Partition function of an Ising spin glass on a prism over a 6-gon

Spins σ = ±1 on sites a to l have H = −ΣJσσ′ over 18 bonds.
J = 1: ab, bc, bh, ci, dj, ek, gh, ij
J = −1: af, ag, cd, de, ef, fl, gl, hi, jk, kl
Bound ln Z at kT = 2.

Bounds are rounded outwards (lower ones down, upper ones up), and the gaps between them come from the printed numbers.

As a trial state, keep only the tree af, ag, bc, cd, de, dj, gh, gl, hi, jk, kl. Correlations multiply along it, with t = tanh(1/2) = 0.4621, so the other bonds' J⟨σσ⟩ are: ab via glkjdc, −t⁷; bh via cdjklg, t⁷; ci via djklgh, −t⁷; ef via djklga, −t⁷; ek via dj, t³; fl via ag, t³; ij via hglk, t⁵. Gibbs–Bogoliubov adds (2t³ + t⁵ − 2t⁷)/T to 12 ln 2 + 11 ln cosh(1/2), so ln Z ≥ 9.743. Retuning the tree's correlations gives 9.781, with gl moving most, to −0.59.

If a random tree contains each bond with probability ρ, then H is the mean of tree models with couplings J/ρ, and convexity bounds ln Z from above. With the two trees
ab, ag, bc, ci, dj, ef, fl, gh, ij, jk, kl
ab, af, bh, cd, de, ek, fl, gl, hi, jk, kl
equally likely, ln Z ≤ 12 ln 2 + 4 ln cosh(1/2) + 7 ln cosh(1) ≤ 11.835. Over all 8,100 spanning trees, ρ is the effective resistance: 26/45 on ag, bh, ci, dj, ek, fl; 113/180 on ab, af, bc, cd, de, ef, gh, gl, hi, ij, jk, kl. That gives 11.653.

Any n sites can hold Σρ ≤ n − 1, and within that limit the best ρ evens out |J|/ρ. The densest part is the whole graph, with Σ|J| = 18 for eleven tree bonds. So ln Z ≤ 12 ln 2 + 11 ln cosh(9/11) ≤ 11.650, whatever the signs.

Splitting Z by the relative signs of some spins merges them into one, which feels the sum of their fields. Each line bounds one branch's ln Z with its own best ρ, after any constant ΣJσσ′/T among the merged spins.
a = h: field 2b − f − i; 11 ln 2 + ln cosh(1) + 8 ln cosh(13/16) + ln cosh(1/2) ≤ 10.5713
a = −h: field −f − 2g + i; 11 ln 2 + ln cosh(1) + 8 ln cosh(13/16) + ln cosh(1/2) ≤ 10.5713
a = h = c: field 3b − d − f; 10 ln 2 + ln cosh(3/2) + 6 ln cosh(3/4) + 2 ln cosh(1/2) ≤ 9.577
a = h = −c: field b + d − f − 2i; 10 ln 2 + ln cosh(1) + 6 ln cosh(5/6) + 2 ln cosh(1/2) ≤ 9.485
a = −h = c: field b − d − f − 2g + 2i; 10 ln 2 + 2 ln cosh(1) + 6 ln cosh(11/12) + ln cosh(1/2) ≤ 10.151
a = −h = −c: field −b + d − f − 2g; 10 ln 2 + ln cosh(1) + 6 ln cosh(5/6) + 2 ln cosh(1/2) ≤ 9.485
a = h = c = e: field 3b − 2d − 2f + k; 9 ln 2 + ln cosh(3/2) + 2 ln cosh(1) + 3 ln cosh(5/6) + 2 ln cosh(1/2) ≤ 9.142
a = h = c = −e: field 3b − k; 9 ln 2 + ln cosh(3/2) + 7 ln cosh(1/2) ≤ 7.935
a = h = −c = e: field b − 2f − 2i + k; 9 ln 2 + 2 ln cosh(1) + 3 ln cosh(5/6) + 3 ln cosh(1/2) ≤ 8.406
a = h = −c = −e: field b + 2d − 2i − k; 9 ln 2 + 4 ln cosh(1) + 4 ln cosh(1/2) ≤ 8.454
a = −h = c = e: field b − 2d − 2f − 2g + 2i + k; 9 ln 2 + 7 ln cosh(15/14) + ln cosh(1/2) ≤ 9.783
a = −h = c = −e: field b − 2g + 2i − k; 9 ln 2 + 2 ln cosh(1) + 3 ln cosh(5/6) + 3 ln cosh(1/2) ≤ 8.406
a = −h = −c = e: field −b − 2f − 2g + k; 9 ln 2 + 4 ln cosh(1) + 4 ln cosh(1/2) ≤ 8.454
a = −h = −c = −e: field −b + 2d − 2g − k; 9 ln 2 + 2 ln cosh(1) + 3 ln cosh(5/6) + 3 ln cosh(1/2) ≤ 8.406
The table sums Z over these branches and those of further splits, giving each its own retuned tree for the lower bound. The spins are picked greedily for the upper bound, in an untimed search. Gaps are relative to ln Z − 12 ln 2, which by enumeration is 2.063.
spins merged | ln Z ≥ | ln Z ≤ | gap | time
ah | 9.978 | 11.265 | 62% | 0.1 s
ahc | 10.074 | 11.103 | 50% | 0.2 s
ahce | 10.251 | 10.872 | 30% | 0.2 s
ahcel | 10.342 | 10.548 | 10% | 0.2 s
ahcelj | 10.380 | 10.381 | 0.048% | 0.07 s

Of six rings of 4 bonds, abhg, bcih, cdji and eflk are frustrated. Enumeration gives the levels −12 (×12), −10 (×52), −8 (×128), −6 (×292), … and ln Z = 10.381. Bethe's choice ρ = 1 gives 10.480, which the bounds already show to be too high. At other temperatures, without branching, ln Z is bounded as follows.
T | tree ≥ | exact | reweighted ≤
8 | 8.40 | 8.46 | 8.55
4 | 8.66 | 8.87 | 9.22
1 | 14.21 | 15.11 | 19.11
1/2 | 25.55 | 26.56 | 36.71